Anticommutation bounds for Ising bonds with mixed axes in a field on a square antiprism

With Pauli matrices X, Y, Z on 8 sites, H is the sum of
−XᵢXⱼ on i–j = 1–6, 2–7, 3–8, 4–5
−ZᵢZⱼ on i–j = 1–5, 2–6, 3–7, 4–8, 5–6, 5–8, 6–7, 7–8
−YᵢYⱼ on i–j = 1–2, 1–4, 2–3, 3–4
−Zᵢ on every site
Bound its lowest eigenvalue E₀.

Bounds, including those on the stars' eigenvalues, are rounded outwards (lower ones down, upper ones up). Percentages come from the printed bounds.

The 24 terms alone give E₀ ≥ −24×1 = −24. If strings P anticommute in pairs, (Σ cP)² = Σ c². Split H into such groups, and add up their minima:
  −X₁X₆ − Z₁Z₅ − Y₁Y₄ ≥ −√3
  −X₂X₇ − Z₂Z₆ − Y₁Y₂ ≥ −√3
  −X₃X₈ − Z₃Z₇ − Y₂Y₃ ≥ −√3
  −X₄X₅ − Y₃Y₄ − Z₄ ≥ −√3
  the 12 terms left, one by one, ≥ −12
So E₀ ≥ −4×√3 − 12×1 ≥ −18.929.

Halving some terms between two groups does better:
  −0.5X₁X₆ − Z₁Z₅ − 0.5Y₁Y₄ ≥ −√1.5
  −0.5X₁X₆ − 0.5Y₁Y₂ − Z₁ ≥ −√1.5
  −0.5X₂X₇ − Z₂Z₆ − 0.5Y₁Y₂ ≥ −√1.5
  −0.5X₂X₇ − 0.5Y₂Y₃ − Z₂ ≥ −√1.5
  −0.5X₃X₈ − Z₃Z₇ − 0.5Y₃Y₄ ≥ −√1.5
  −0.5X₃X₈ − 0.5Y₂Y₃ − Z₃ ≥ −√1.5
  −0.5X₄X₅ − Z₄Z₈ − 0.5Y₁Y₄ ≥ −√1.5
  −0.5X₄X₅ − 0.5Y₃Y₄ − Z₄ ≥ −√1.5
  the 8 terms left, one by one, ≥ −8
So E₀ ≥ −8×√1.5 − 8×1 ≥ −17.798.

Or split H into stars, each with the field on a site and half of each of its bonds. Their lowest eigenvalues are at least −1.871 for {1,2,3,4} and −2.55 for {5,6,7,8}, so E₀ ≥ −17.684.

From above, take a stabilizer state with Z₁ = Z₂ = Z₃ = Z₄ = Z₅ = Z₆ = Z₇ = Z₈ = +1. Then Z₁Z₅ = Z₁·Z₅ = +1, Z₂Z₆ = Z₂·Z₆ = +1, Z₃Z₇ = Z₃·Z₇ = +1, Z₄Z₈ = Z₄·Z₈ = +1, Z₅Z₆ = Z₅·Z₆ = +1, Z₅Z₈ = Z₅·Z₈ = +1, Z₆Z₇ = Z₆·Z₇ = +1 and Z₇Z₈ = Z₇·Z₈ = +1. The other 8 terms average 0, as each anticommutes with one of these (X₁X₆ with Z₁, X₂X₇ with Z₂, X₃X₈ with Z₃, X₄X₅ with Z₄, Y₁Y₂ with Z₁, Y₁Y₄ with Z₁, Y₂Y₃ with Z₂, Y₃Y₄ with Z₃). So E₀ ≤ −16×1 = −16.

Diagonalization certifies −16.86096 ≤ E₀ ≤ −16.86095. Relative to that upper bound, the groups are 5.6% off, the stars 4.9% and the stabilizer state 5.1%. A moment bound minimizes ⟨H⟩ requiring only ⟨O†O⟩ ≥ 0, for O in the span of 1 and:
  the 24 single Paulis (26 moments after symmetry): E₀ ≥ −18.052, 7.1% off
  the 24 terms, knowing only which anticommute (Lovász): E₀ ≥ −17.411, 3.3% off
  the terms, with their true products (54 moments): E₀ ≥ −17.312, 2.7% off
  + all strings on a site or bond (466 moments, 0.4 s): E₀ ≥ −16.86116, 0.0012% off
  + products of touching terms (617 moments, 0.9 s): E₀ ≥ −16.86097, <0.001% off
  + products of any two terms (1166 moments, 8 s): E₀ ≥ −16.86096, <0.001% off

Uncertified means of each type of term:
term | Lovász | last relaxation | a ground state
XX | 0.230 | 0.159 | 0.159
ZZ | 0.922 | 0.938 | 0.938
YY | 0.435 | 0.282 | 0.282
Z | 0.922 | 0.950 | 0.950